A ground-state bootstrap for a spin-½ chain with XXX, YYZ, ZYY, ZZ and Z terms

Each site n ∈ ℤ has a spin ½, with Pauli matrices Xₙ, Yₙ, Zₙ, and

H = Σₙ [−XₙXₙ₊₁Xₙ₊₂ − 2 (YₙYₙ₊₁Zₙ₊₂ + ZₙYₙ₊₁Yₙ₊₂) + 0.25 (ZₙZₙ₊₁ + Zₙ)].

Without a trial state, bound ⟨XₙXₙ₊₁Xₙ₊₂⟩ and the energy per site, e, in every translation-invariant ground state.

Bounds are rounded outwards (lower ones down, upper ones up). Widths and percentages come from the printed bounds.

A ground state is stationary and no local operator A can lower its energy, so ⟨[H, A]⟩ = 0 and ⟨A†[H, A]⟩ ≥ 0. Here

[H, Xₙ] = 2i(0.25Yₙ + 0.25Zₙ₋₁Yₙ + 0.25YₙZₙ₊₁ − 2Yₙ₋₂Yₙ₋₁Yₙ + 2Zₙ₋₂Yₙ₋₁Zₙ + 2Yₙ₋₁ZₙZₙ₊₁ + 2Zₙ₋₁ZₙYₙ₊₁ − 2YₙYₙ₊₁Yₙ₊₂ + 2ZₙYₙ₊₁Zₙ₊₂),
[H, Yₙ] = 2i(−0.25Xₙ − 0.25Zₙ₋₁Xₙ − 0.25XₙZₙ₊₁ − Xₙ₋₂Xₙ₋₁Zₙ + 2Yₙ₋₂Yₙ₋₁Xₙ − Xₙ₋₁ZₙXₙ₊₁ + 2XₙYₙ₊₁Yₙ₊₂ − ZₙXₙ₊₁Xₙ₊₂),
[H, Zₙ] = 2i(Xₙ₋₂Xₙ₋₁Yₙ − 2Zₙ₋₂Yₙ₋₁Xₙ + Xₙ₋₁YₙXₙ₊₁ − 2Yₙ₋₁XₙZₙ₊₁ − 2Zₙ₋₁XₙYₙ₊₁ − 2XₙYₙ₊₁Zₙ₊₂ + YₙXₙ₊₁Xₙ₊₂).

A semidefinite program over locally translation-invariant density matrices on four spins gives only ⟨XₙXₙ₊₁Xₙ₊₂⟩ ≥ −1. Each line adds one equation, or the real part of one inequality, rescaled and with its strings translated to the origin. It was picked for its gain and brevity, from up to 12 violated ones tried at that step. Its value at the previous optimum and the program's new bound follow.
- A = Y₁: ⟨Z₁ + 2Z₁Z₂ − 12X₁X₂X₃ − 8Y₁Y₂Z₃ − 8Z₁Y₂Y₃⟩ ≤ 0 (was 12.00), and now ⟨XₙXₙ₊₁Xₙ₊₂⟩ ≥ −0.768.
- A = 3Y₁ + iZ₁: ⟨9Z₁ + 48X₁X₂ + 18Z₁Z₂ + 24X₁X₃ − 120X₁X₂X₃ − 88Y₁Y₂Z₃ − 88Z₁Y₂Y₃⟩ ≤ 0 (was 31.97), and now ⟨XₙXₙ₊₁Xₙ₊₂⟩ ≥ −0.715.
- A = Y₁: ⟨X₁ + X₁Z₂ + Z₁X₂ + 4X₁X₂Z₃ − 8X₁Y₂Y₃ + 4X₁Z₂X₃ − 8Y₁Y₂X₃ + 4Z₁X₂X₃⟩ = 0 (was 3.50), and now ⟨XₙXₙ₊₁Xₙ₊₂⟩ ≥ −0.702.
- A = Y₁ − 2Y₂: ⟨5Z₁ + 4X₁X₂ + 10Z₁Z₂ − 60X₁X₂X₃ − 16X₁Z₂Z₃ − 40Y₁Y₂Z₃ − 40Z₁Y₂Y₃ − 16Z₁Z₂X₃⟩ ≤ 0 (was 4.95), and now ⟨XₙXₙ₊₁Xₙ₊₂⟩ ≥ −0.700.

Starting afresh from e ≤ 3.267:
- A = 3X₁Y₂ + iX₁Z₂: ⟨19Z₁ + 48X₁X₂ − 6Z₁X₂ + 20Z₁Z₂ + 24X₁X₃ − 120X₁X₂X₃ − 168Y₁Y₂Z₃ − 296Z₁Y₂Y₃ − 6Z₁Z₂X₃ + 48Y₁Y₂Z₃X₄ + 48Z₁Y₂Y₃X₄⟩ ≤ 0 (was 424.11), and now e ≤ 0.982.
- A = X₁Y₂ − 3iX₁Z₂: ⟨11Z₁ − 48X₁X₂ + 6Z₁X₂ + 20Z₁Z₂ − 24X₁X₃ − 120X₁X₂X₃ − 232Y₁Y₂Z₃ − 104Z₁Y₂Y₃ + 6Z₁Z₂X₃ − 48Y₁Y₂Z₃X₄ − 48Z₁Y₂Y₃X₄⟩ ≤ 0 (was 209.47), and now e ≤ 0.223.
- A = 3X₂ − iY₁Z₂: ⟨53Z₁ + 3X₁X₂ + 10Z₁Z₂ − 4X₁X₂X₃ − 120Y₁Y₂Z₃ − 112Z₁Y₂Y₃ + 24Y₁Y₃Z₄⟩ ≤ 0 (was 65.00), and now e ≤ 0.097.
No short condition was found that clearly improves ⟨XₙXₙ₊₁Xₙ₊₂⟩ ≤ 1.

The state may be averaged over complex conjugation and over the Pauli strings that commute with H, which settles many equations. With the remaining ones that fit the window (for single strings A within it), and the inequalities of all A on k adjacent spins, the bounds are as follows. Widths are those of e, relative to the estimate |e| ≈ 2.37357 from the trial state below.

spins | k | equations | ⟨XₙXₙ₊₁Xₙ₊₂⟩ | e | width / |e| | time
3 | 1 | 1 | −0.714 to 1 | −4.124 to 0.074 | 177% | 0.07 s
4 | 2 | 5 | −0.682 to 1.000 | −3.207 to −0.071 | 132% | 0.2 s
5 | 3 | 22 | −0.292 to 0.918 | −2.556 to −0.908 | 69% | 1 s
6 | 3 | 92 | −0.250 to 0.891 | −2.556 to −0.912 | 69% | 24 s

A matrix-product state of bond dimension 32 has ⟨XₙXₙ₊₁Xₙ₊₂⟩ = 0.5273 and proves e ≤ −2.37357. On five spins:

conditions | ⟨XₙXₙ₊₁Xₙ₊₂⟩
equations only | −0.989 to 0.995
equations, k = 1 | −0.529 to 0.995
equations, k = 2 | −0.521 to 0.995
equations, k = 3 | −0.292 to 0.918
e ≤ −2.37357 only | 0.020 to 0.708
equations, k = 3, e ≤ −2.37357 | 0.045 to 0.605

The interval from commutators, of width 1.210, is 1.8 times wider than the one from the trial energy, of width 0.688. On five spins positivity alone gives e ≥ −2.556, and commutators add nothing to these digits. Without a trial state, the best bounds are −0.250 ≤ ⟨XₙXₙ₊₁Xₙ₊₂⟩ ≤ 0.891 and −2.556 ≤ e ≤ −0.912. They come from the first table's row for six spins. The programs' certificates are not printed.